O(4) quantum rotors on the hexagonal close-packed lattice

Each site of the infinite hexagonal close-packed lattice has a unit vector n with 4 components, whose squared angular momentum L² has levels l(l + 2). A site has 6 in-plane bonds and 6 interlayer bonds.
H = ½ Σ L_i² − (3/2) Σ_in-plane n_i·n_j − 3 Σ_interlayer n_i·n_j.
Bound the ground-state energy per site, e.

Bounds are rounded outwards (lower ones down, upper ones up). Gaps come from the printed bounds.

Write the coupling as −(27/2)n·γn, where the matrix γ has 1/18 on in-plane bonds and 1/9 on interlayer bonds. Then −1 ≤ γ ≤ 1, and dropping L² gives e ≥ −27/2. Next give each bond the share |γ_ij| of its ends' kinetic energy. Its ground state is rotation invariant, and there it is |γ_ij| times the pendulum L² − 27 cos θ, with cos θ = n_i·n_j, which is tridiagonal on the zonal harmonics C_l, since cos θ C_l = ((l + 2)C_(l+1) + l C_(l−1))/(2l + 2). Its off-diagonal entries are negative, so putting any positive numbers in place of the C_l bounds it by the least ratio of a row's value to its C_l. Successive ratios C_l/C_(l−1) = 0.64, 0.482, 0.369, 0.288, 0.232, 0.232, 1, 1, … give at least −17.32. The shares add up to ½ per site, so e ≥ −8.660.

Completing a square gives L_i² ≥ div F_i − F_i² for any tangent field F_i. For a matrix B = b(γ), let F_i be the part of (Bn)_i tangent to the sphere, and s = n_i·(Bn)_i. Then L_i² ≥ 3(B_ii − s) + s² − (Bn)_i², and s² − 3s ≥ −9/4. What is left of H is a quadratic form in unit vectors, which its extreme eigenvalue bounds, so
e ≥ (3/2) tr b − 9/8 − ½ max(b² + 27γ),
with the trace taken per site and the maximum over −1 ≤ γ ≤ 1. Closed walks, with steps u = 1/18 and v = 1/9, give tr γ² = 6u² + 6v² = 5/54, tr γ³ = 12u³ + 36uv² = 13/486, tr γ⁴ = 90u⁴ + 360u²v² + 90v⁴ = 55/1944, tr γ⁵ = 360u⁵ + 2520u³v² + 1440uv⁴ = 155/8748 and tr γ⁶ = 2040u⁶ + 18900u⁴v² + 19440u²v⁴ + 1860v⁶ ≈ 0.0149, while tr γ = 0.
b = 4.11 − 3.28γ has tr b = 4.11 and b² + 27γ = 16.8921 + 0.0384γ + 10.7584γ² ≤ 27.689, so e ≥ −8.805.
b = 5.18 − 2.89γ − 2.14γ² has tr b ≈ 4.98185 and b² + 27γ = 26.8324 − 2.9404γ − 13.8183γ² + 12.3692γ³ + 4.5796γ⁴ ≤ 27.023, so e ≥ −7.164.
b = 5.2 − 2.63γ − 1.45γ² − 0.96γ³ has tr b ≈ 5.04006 and b² + 27γ = 27.04 − 0.352γ − 8.1631γ² − 2.357γ³ + 7.1521γ⁴ + 2.784γ⁵ + 0.9216γ⁶ ≤ 27.044, so e ≥ −7.087.
The spherical model's b = √(27 − 27γ) has tr b ≥ 5.11338 by Gauss quadrature, so e ≥ −6.955, which is the spin-wave energy less 9/8.

From above, independent rotors with |ψ|² = exp(κ cos θ) have ⟨cos θ⟩ = m(κ) = I₂(κ)/I₁(κ) and energy (3/8)κm − (27/2)m². At κ = 9.2, m = 0.84195 and e ≤ −6.665.

The table collects the lower bounds, by the degree of b. Gaps to −6.665 are relative to the best trial state's |e|, 6.665.
method | e ≥ | gap | seconds
single bonds | −8.660 | 30% | –
degree 1 | −8.805 | 32% | 0.004
degree 2 | −7.164 | 7.5% | 0.007
degree 3 | −7.087 | 6.3% | 0.01
degree 5 | −6.982 | 4.8% | 0.03
degree 8 | −6.960 | 4.4% | 0.09
square root | −6.955 | 4.4% | 0.2
So −6.955 ≤ e ≤ −6.665. Second-order perturbation theory gives −(3 × 9/4 + 3 × 9)/12 ≈ −2.813, above a trial state. Spin waves give −27/2 + 3/2 × 5.113 ≈ −5.83, above a trial state.

With N components, the coupling scaled as N(N − 1), and the better lower bound's gap relative to the size of the upper bound:
N | factor | e ≥ (bonds) | e ≥ (square root) | e ≤ | state | gap
2 | 1/6 | −1.534 | −1.332 | −1.249 | product | 6.6%
3 | 1/2 | −4.413 | −3.635 | −3.460 | product | 5.1%
5 | 5/3 | −14.28 | −11.30 | −10.86 | product | 4.1%
9 | 6 | −50.43 | −38.90 | −37.66 | product | 3.3%
16 | 20 | −166.38 | −126.62 | −123.07 | product | 2.9%
32 | 248/3 | −683.52 | −515.51 | −502.24 | product | 2.6%